A spin glass with unequal bonds on the square lattice, repeating every 24 sites

The infinite square lattice consists of the integer points (x, y), with metric R² = x² + y². Spins σ = ±1 have H = −Σ J σσ′, with bonds on the pairs at R² = 1. The couplings have periods (6,0) and (0,4). Counting x from 0 along each row, the rows y = 0 to 3 of a cell are abcdef, ghijkl, mnopqr, stuvwx. Two letters name a bond, which may cross into the next cell. Unless listed, J = 1.

Sample 1: J = −1 on af, pv, rx; J = −2 on hi, io; J = 2 on bt, cd, gl, kl, kq, lr, mr, op, qr, qw, st; J = −3 on as, bc, ci, gh, uv; J = 3 on bh, dv, ek, fx, jk, ms, no, nt.
Sample 2: J = −1 on ab, fl, ij, qw; J = −2 on bc, gl, io, qr; J = 2 on ci, cu, dv, hi, no, op, ou, pq, rx, wx; J = −3 on as, bh, gm, mr; J = 3 on dj, ew, hn, jp, kl, kq, mn, sx.
Sample 3: J = −1 on ci, ef, io, mn; J = −2 on ag, bh, pq; J = 2 on cu, fl, gl, hn, op, pv, qw, st, wx; J = −3 on jk, mr; J = 3 on ab, as, bc, de, ij, kl, no, ou, tu, uv.
Sample 4: J = −1 on cu, fx, io, kl, no, op; J = 2 on as, ci, de, dj, dv, gm, nt, sx; J = −3 on ab, ag, hn; J = 3 on bc, fl, gl, ou, pq, pv.

Bound each sample's ground-state energy per cell, E₀, over all configurations of the infinite lattice.

Per cell, E = −S + 2W, where S is the sum of the strengths |J|, and W is that sum over the broken (positive) terms. A loop with a negative product of J is frustrated: it must break a bond. If such loops are weighted so that those through each term add to at most its strength, their total weight is at most W. Those tried here repeat no letter, and loops must close in the infinite lattice.

Sample 1 has S = 87. Its shortest candidates have 4 terms (abhg, abts, aflg, bcih, bcut, cdji, cdvu, ghnm, ijpo, mrxs, pqwv, qrxw), and the best weights give W ≥ 9. Breaking ab, ag, cu, gm, hi, ij, pq, rx in every cell would pay for these, but gives bcionh no break. Allowing up to 6, 8 terms (36, 118 candidates) gives 19/2, 10.
The certificate puts weight 2 on bcih; 1 on abts, cdji, cdvu, ghnm, pqwv, qrxw, afeklg, bhglfxst. So E₀ ≥ −87 + 2·10 = −67.
Setting σ = +1 only on b, h, i, v, w, x, and reversing all spins with each step of (0,4), breaks ab, af, cu, hi, hn, ij, qw, sx, so W = 10 and E₀ = −67. The shortest loops proved 90% of W. A ground state can break terms with spare strength only at zero density, and here these are as, bc, de, dv, ek, ew, fx, gh, io, jk, jp, kl, kq, lr, mr, ms, no, nt, op, ou, qr, tu, uv.

Sample 2 has S = 86. Its shortest candidates have 4 terms (afxs, bcut, cdji, eflk, ghnm, glrm, hion, klrq, mrxs, pqwv), and the best weights give W ≥ 10. Breaking af, bt, cd, ef, gh, hi, lr, ms, pv in every cell would pay for these, but gives aglfxs no break. Allowing up to 6 terms (38 candidates) gives 12.
The certificate puts weight 1 on afxs, bcut, eflk, ghnm, glrm, hion, mrxs, pqwv, abhnmg, cijdvu, cdjpoi, mntsxr. So E₀ ≥ −86 + 2·12 = −62.
Setting σ = +1 only on a, b, f, g, r breaks ab, bt, ef, fx, gh, ij, io, lr, qw, rx, so W = 12 and E₀ = −62. The shortest loops proved 83% of W. Strength is spare on as, bc, bh, de, dj, dv, ew, gl, hi, jk, jp, kl, kq, no, op, ou, pq, qr, wx.

Sample 3 has S = 84. Its shortest candidates have 4 terms (aflg, cdji, dekj, eflk, efxw, ghnm, glrm, hion, ijpo, mnts, mrxs, pqwv), and the best weights give W ≥ 7. Breaking af, dj, ef, gm, io, ms, vw in every cell would pay for these, but gives aglfxs no break. Allowing up to 6 terms (36 candidates) gives 8.
The certificate puts weight 1 on aflg, cdji, eflk, ghnm, hion, mrxs, pqwv, dewqpv. So E₀ ≥ −84 + 2·8 = −68.
Setting σ = −1 only on f, g, h, i, j, n, o, p, s, t, u, v, and reversing all spins with each step of (6,0) or (0,4), breaks dj, ew, fl, gm, io, ms, vw, so W = 8 and E₀ = −68. The shortest loops proved 88% of W.

Sample 4 has S = 74. Its shortest candidates have 4 terms (abts, aflg, afxs, bcut, cdvu, eflk, efxw, ghnm, hion, klrq, nout, opvu), and the best weights give W ≥ 7. Breaking af, bt, ef, gh, kl, no, uv in every cell would pay for these, but gives abhnmg no break. Allowing up to 6 terms (34 candidates) gives 8.
The certificate puts weight 1 on aflg, bcut, efxw, hion, klrq, opvu, abhnmg, ghntsm. So E₀ ≥ −74 + 2·8 = −58.
Setting σ = +1 only on a, f, l, m, n, o, s, t, u, and reversing all spins with each step of (6,0), breaks af, bt, ef, gm, lr, no, uv, so W = 8 and E₀ = −58. The shortest loops proved 88% of W. Strength is spare on ab, ag, as, bc, cd, ci, de, dj, dv, ek, fl, gl, ij, jk, jp, mr, nt, ou, pq, pv, qw, rx, sx, vw.

All this took 0.3 s, with the cell's loops already listed.